Ground-state bootstrap of an anharmonic well in a magnetic field

A spinless particle of unit mass and charge moves in ℝ², with ħ = 1, in a uniform field B = 2 across the plane. H = ½(p − A)² + V, with A = ½B(−y, x) and
  V = 0.25(x² − 2)² + 0.5x + 2y² + x²y².
Bound the ground energy E₀ on both sides.

Bounds, including those on V and trial energies, are rounded outwards (lower ones down, upper ones up). Widths, growth factors and percentages come from the printed numbers, and keep two significant digits.

Expanded,
  H = 0.5p_x² + 0.5p_y² − xp_y + yp_x + 0.25x⁴ + x²y² − 0.5x² + 2.5y² + 0.5x + 1.
Means are averaged over the symmetry y → −y with complex conjugation. The equations of motion are
  i[H, x] = p_x + y
  i[H, y] = p_y − x
  i[H, p_x] = p_y − x³ − 2xy² + x − 0.5
  i[H, p_y] = −p_x − 2x²y − 5y
and stationarity gives
  O = y: ⟨p_y⟩ − ⟨x⟩ = 0
  O = p_x: ⟨p_y⟩ − ⟨x³⟩ − 2⟨xy²⟩ + ⟨x⟩ − 0.5 = 0
  O = xy: ⟨xp_y⟩ + ⟨yp_x⟩ − ⟨x²⟩ + ⟨y²⟩ = 0
  O = xp_x: ⟨p_x²⟩ + ⟨xp_y⟩ + ⟨yp_x⟩ − ⟨x⁴⟩ − 2⟨x²y²⟩ + ⟨x²⟩ − 0.5⟨x⟩ = 0
  O = yp_y: ⟨p_y²⟩ − ⟨xp_y⟩ − ⟨yp_x⟩ − 2⟨x²y²⟩ − 5⟨y²⟩ = 0
No operator lowers the ground energy, so ⟨O†[H, O]⟩ ≥ 0:
  O = x − iy: −⟨xp_y⟩ + ⟨yp_x⟩ + ⟨x²⟩ + ⟨y²⟩ + 1 ≥ 0
  O = p_x + ip_y: −⟨p_x²⟩ − ⟨p_y²⟩ + ⟨x³p_y⟩ − 2⟨x²yp_x⟩ + 2⟨xy²p_y⟩ − ⟨xp_y⟩ − 5⟨yp_x⟩ + 0.5⟨p_y⟩ + 2.5⟨x²⟩ + ⟨y²⟩ + 2 ≥ 0
  O = p_x − ip_y: ⟨p_x²⟩ + ⟨p_y²⟩ − ⟨x³p_y⟩ + 2⟨x²yp_x⟩ − 2⟨xy²p_y⟩ + ⟨xp_y⟩ + 5⟨yp_x⟩ − 0.5⟨p_y⟩ + 2.5⟨x²⟩ + ⟨y²⟩ + 2 ≥ 0
  O = p_x − ix: −⟨p_x²⟩ + ⟨xp_y⟩ − ⟨yp_x⟩ − ⟨x⁴⟩ − 2⟨x²y²⟩ + 2.5⟨x²⟩ + ⟨y²⟩ − 0.5⟨x⟩ ≥ 0
  O = p_y − iy: −⟨p_y²⟩ + ⟨xp_y⟩ − ⟨yp_x⟩ − 2⟨x²y²⟩ + ⟨x²⟩ − 5⟨y²⟩ + 3 ≥ 0
Products of x and p are Weyl-ordered.

The lowest Landau level and V ≥ −0.736, which a sum of squares proves, give E₀ ≥ 0.264. With mixed moments, H equals 1.38 + v†Gv, where the positive pivots of G's Gaussian elimination show that it is a sum of squares:
  v = (p_y, ip_x, ixy, x², iy, x, 1), G = [0.5, −0.333, 0.052, 0, −1.07, −0.5, 0; −0.333, 0.5, 0, −0.223, 0.5, 0.353, 0.452; 0.052, 0, 1, −0.029, 0, −0.05, 0.058; 0, −0.223, −0.029, 0.25, 0.172, 0, −0.503; −1.07, 0.5, 0, 0.172, 2.5, 1.06, −0.348; −0.5, 0.353, −0.05, 0, 1.06, 0.506, 0.001; 0, 0.452, 0.058, −0.503, −0.348, 0.001, 1.043], pivots ≈ 0.50, 0.28, 0.99, 0.071, 0.029, 9.4×10⁻⁵, 0.031
So E₀ ≥ 1.38.

By themselves, squares O†O with O above weight 2 add nothing, since their leading terms can't cancel. They count in the rows that impose both ⟨O†O⟩ ≥ 0 and ⟨O†[H, O]⟩ ≥ 0. The weights are 1 for x and y and 2 for each momentum. The table has the least and greatest ⟨H⟩ that the constraints allow, for all O up to a weight, from exactly checked semidefinite duals. The width between them is relative to E₀ − min V ≈ 2.57.

constraints | free moments | lower | upper | width | seconds
squares only | 16 | 1.41 | none | — | 0.04
both, weight 2 | 13 | 1.41 | 2.68 | 0.49 | 0.07
both, weight 3 | 27 | 1.8340 | 1.99 | 0.061 | 0.2
both, weight 4 | 43 | 1.837863 | 1.83882 | 3.7×10⁻⁴ | 0.7
both, weight 5 | 70 | 1.83789227 | 1.83789318 | 3.5×10⁻⁷ | 4

A trial state with 46 oscillator states a mode gives E₀ ≤ 1.83789232. With constraints left out at weight 4, each bound's distance from the opposite end of the best interval, [1.83789227, 1.83789232], grows by the factor in brackets:

restriction | lower | upper
momenta appear in no product | 1.815 (×780) | 2.58 (×800)
no product of two momenta | 1.83776 (×4.5) | 1.862 (×26)
no O above weight 2 mixes variables | 1.8336 (×150) | 1.899 (×66)
⟨O†[H, O]⟩ ≥ 0 only to weight 3, stationarity kept | 1.8362 (×58) | 1.99 (×160)
⟨O†O⟩ only to weight 3 | 1.83760 (×10) | 1.887 (×53)

With ⟨H⟩ at most the trial state's energy, the constraints bound other means, beside uncertified values.

mean of | certified at weight 4 | an optimum with squares only
L = xp_y − yp_x | [1.2894, 1.2912] | 1.52
x² + y² | [1.7317, 1.7330] | 2.19
x | [−1.1141, −1.1128] | −0.11
x² − y² | [1.3888, 1.3900] | 1.82
(x² + y²)² | [4.4779, 4.4823] | not fixed

The trial states (x + iy)ᵐ exp(−(x² + y²)/4v) have energies
  m = 0: 0.25/v + 1 + 2v + 1.75v² ≤ 2.590 at v = 0.29
  m = 1: 0.5/v + 4v + 5.25v² ≤ 3.315 at v = 0.27
At B = 0, weight 4 and a trial state put the ground energy in [1.59825, 1.59850], so the diamagnetic shift is in [0.239392, 0.239643]. Keeping the zero-field state adds B²⟨x² + y²⟩/8 ≈ 0.830, which is 250% above the shift's upper bound. In other fields, at weight 4:

B | E₀ | ⟨xp_y − yp_x⟩
1 | [1.6622, 1.6650] | [0.5886, 0.5936]
3 | [2.09454, 2.09503] | [2.1200, 2.1216]
4 | [2.40796, 2.40823] | [3.0470, 3.0479]